Bottom of the lowest band, from local energies, in an orthorhombic lattice with space group P222₁

A particle in the infinite continuum has H = −∇² + V, where

V = −0.1 C₁ + 0.1 C₂ + 0.1 C₃ − 0.2 C₄
C₁ = cos y
C₂ = cos x
C₃ = sin y sin z
C₄ = sin x cos z

The coordinates are the phases bᵢ·r of the cell's reciprocal basis, so ∇² = ∂x² + 0.75∂y² + 1.25∂z², with energies in units of ħ²b₁²/2m. Reciprocal vectors G = (h, j, l) have integer entries, and |G|² = h² + 0.75j² + 1.25l². Bound the least energy E₀, which is measured from V's mean.

Bounds are rounded outwards (lower ones down, upper ones up). Percentages come from the printed numbers.

Term by term V ≥ −(0.1×1 + 0.1×1 + 0.1×1 + 0.2×1) = −0.5, and subdividing the cell proves V ≥ v = −0.324. To improve on E₀ ≥ −0.324, write H = (∇ + ∇S)†·(∇ + ∇S) + ε, with S real and periodic. Here ε = V + ∇²S − |∇S|² is the local energy of exp(−S). The first term is nonnegative and annihilates exp(−S), so min ε ≤ E₀ ≤ max ε (Barta).

Build S from C₁, C₂, C₃ and C₄. Each symmetrized wave C below has −∇²C = tC, so its coefficient in ∇Cᵢ·∇Cⱼ is that in CᵢCⱼ times (tᵢ + tⱼ − t)/2.

wave | t | size at most
C₁ | 0.75 | 1
C₂ | 1 | 1
C₃ | 2 | 1
C₄ | 2.25 | 1
C₅ = cos x cos y | 1.75 | 1
C₆ = cos x sin y sin z | 3 | 1
C₇ = sin x cos y cos z | 3 | 1
C₈ = cos 2y | 3 | 1
C₉ = cos 2x | 4 | 1
C₁₀ = sin 2y sin z | 4.25 | 1
C₁₁ = cos 2z | 5 | 1
C₁₂ = sin 2x cos z | 5.25 | 1
C₁₃ = sin x sin y sin 2z | 6.75 | 1
C₁₄ = cos 2y cos 2z | 8 | 1
C₁₅ = cos 2x cos 2z | 9 | 1

C₁² = 1/2 + (1/2) C₈, so |∇C₁|² = 3/8 − (3/8) C₈
C₁C₂ = C₅, so ∇C₁·∇C₂ = 0
C₁C₃ = (1/2) C₁₀, so ∇C₁·∇C₃ = −(3/8) C₁₀
C₁C₄ = C₇, so ∇C₁·∇C₄ = 0
C₂² = 1/2 + (1/2) C₉, so |∇C₂|² = 1/2 − (1/2) C₉
C₂C₃ = C₆, so ∇C₂·∇C₃ = 0
C₂C₄ = (1/2) C₁₂, so ∇C₂·∇C₄ = −(1/2) C₁₂
C₃² = 1/4 − (1/4) C₈ − (1/4) C₁₁ + (1/4) C₁₄, so |∇C₃|² = 1/2 − (1/8) C₈ + (1/8) C₁₁ − (1/2) C₁₄
C₃C₄ = (1/2) C₁₃, so ∇C₃·∇C₄ = −(5/8) C₁₃
C₄² = 1/4 − (1/4) C₉ + (1/4) C₁₁ − (1/4) C₁₅, so |∇C₄|² = 9/16 − (1/16) C₉ − (1/16) C₁₁ + (9/16) C₁₅

For S = s₁C₁ + s₂C₂ + s₃C₃ + s₄C₄, ε has mean −0.375 s₁² − 0.5 s₂² − 0.5 s₃² − 0.5625 s₄², and its terms include C₁ times −0.1 − 0.75 s₁, C₂ times 0.1 − s₂, C₃ times 0.1 − 2 s₃ and C₄ times −0.2 − 2.25 s₄.

The coefficients −2/15, 0.1, 0.05 and −4/45 would make ∇²S cancel V. Tuned for a term-by-term estimate, S = −0.13 C₁ + 0.1 C₂ + 0.05 C₃ − 0.089 C₄ gives
ε = −0.0170430625 − 0.0025 C₁ + 0.00025 C₄ + 0.00665 C₈ + 0.0054950625 C₉ − 0.004875 C₁₀ + 0.0001825625 C₁₁ − 0.0089 C₁₂ − 0.0055625 C₁₃ + 0.00125 C₁₄ − 0.0044555625 C₁₅.
The waves add up to at most 0.04013 in size, so E₀ ≥ −0.0572.

Tuned for the true minimum, S = −0.12 C₁ + 0.094 C₂ + 0.048 C₃ − 0.087 C₄ gives
ε = −0.0152275625 − 0.01 C₁ + 0.006 C₂ + 0.004 C₃ − 0.00425 C₄ + 0.005688 C₈ + 0.0048910625 C₉ − 0.00432 C₁₀ + 0.0001850625 C₁₁ − 0.008178 C₁₂ − 0.00522 C₁₃ + 0.001152 C₁₄ − 0.0042575625 C₁₅.
At (π/2, π/2, 3π/2), ε ≈ −0.0331, and subdivision proves −0.0365 ≤ ε ≤ 0.018 everywhere.

Since min ε is concave in S, it can be maximized numerically, and then proved by subdivision. The listed waves join S in order of their terms' sizes in the last ε above. The shortfall is measured from the upper end of −0.0172398 ≤ E₀ ≤ −0.0172397, which Ritz's method and a Schur complement give in 540 fully symmetric functions (the ground state is positive, so it has that symmetry).

waves in S | rounded coefficients of C₁, C₂, C₃, C₄ | E₀ ≥ | relative shortfall | time
C₁, C₂, C₃ and C₄ | −0.12, 0.093, 0.048, −0.086 | −0.0363 | 111% | 0.1 s
+ C₈, C₁₂ | −0.13, 0.093, 0.049, −0.087 | −0.0324 | 88% | 0.2 s
+ C₉, C₁₀, C₁₃ | −0.13, 0.099, 0.050, −0.088 | −0.0232 | 35% | 0.1 s
+ C₅, C₆, C₇, C₁₁, C₁₄, C₁₅ | −0.13, 0.099, 0.050, −0.089 | −0.0184 | 6.7% | 0.3 s
+ 15 more from the previous row's ε | −0.13, 0.099, 0.050, −0.089 | −0.01736 | 0.70% | 1.2 s

Second-order perturbation theory gives −0.1²×(1/2)/0.75 − 0.1²×(1/2)/1 − 0.1²×(1/4)/2 − 0.2²×(1/4)/2.25 ≈ −0.01736, which is provably too low, by about 0.70% of |E₀|.

Scale V by λ, and compare the first row's bound and relative shortfall with those of the Schur complement on the 6 functions of least t, which lowers λV among the rest to a floor proved afresh for each λ. Barta's bounds use the unrounded coefficients.

λ | E₀ at most | floor of λV | rounded coefficients in S | Barta | Schur
0.25 | −0.0010845879 | −0.081 | −0.033, 0.025, 0.012, −0.022 | −0.00241 (122%) | −0.0010845964 (0.00078%)
1 | −0.0172397 | −0.324 | −0.12, 0.093, 0.048, −0.086 | −0.0363 (111%) | −0.0172486 (0.052%)
4 | −0.2523 | −1.3 | −0.35, 0.26, 0.15, −0.29 | −0.399 (58%) | −0.2604 (3.2%)
16 | −2.41 | −5.18 | −0.80, 0.55, 0.38, −0.81 | −2.84 (18%) | −3.62 (50%)

Barta's bound is the higher only at λ = 16.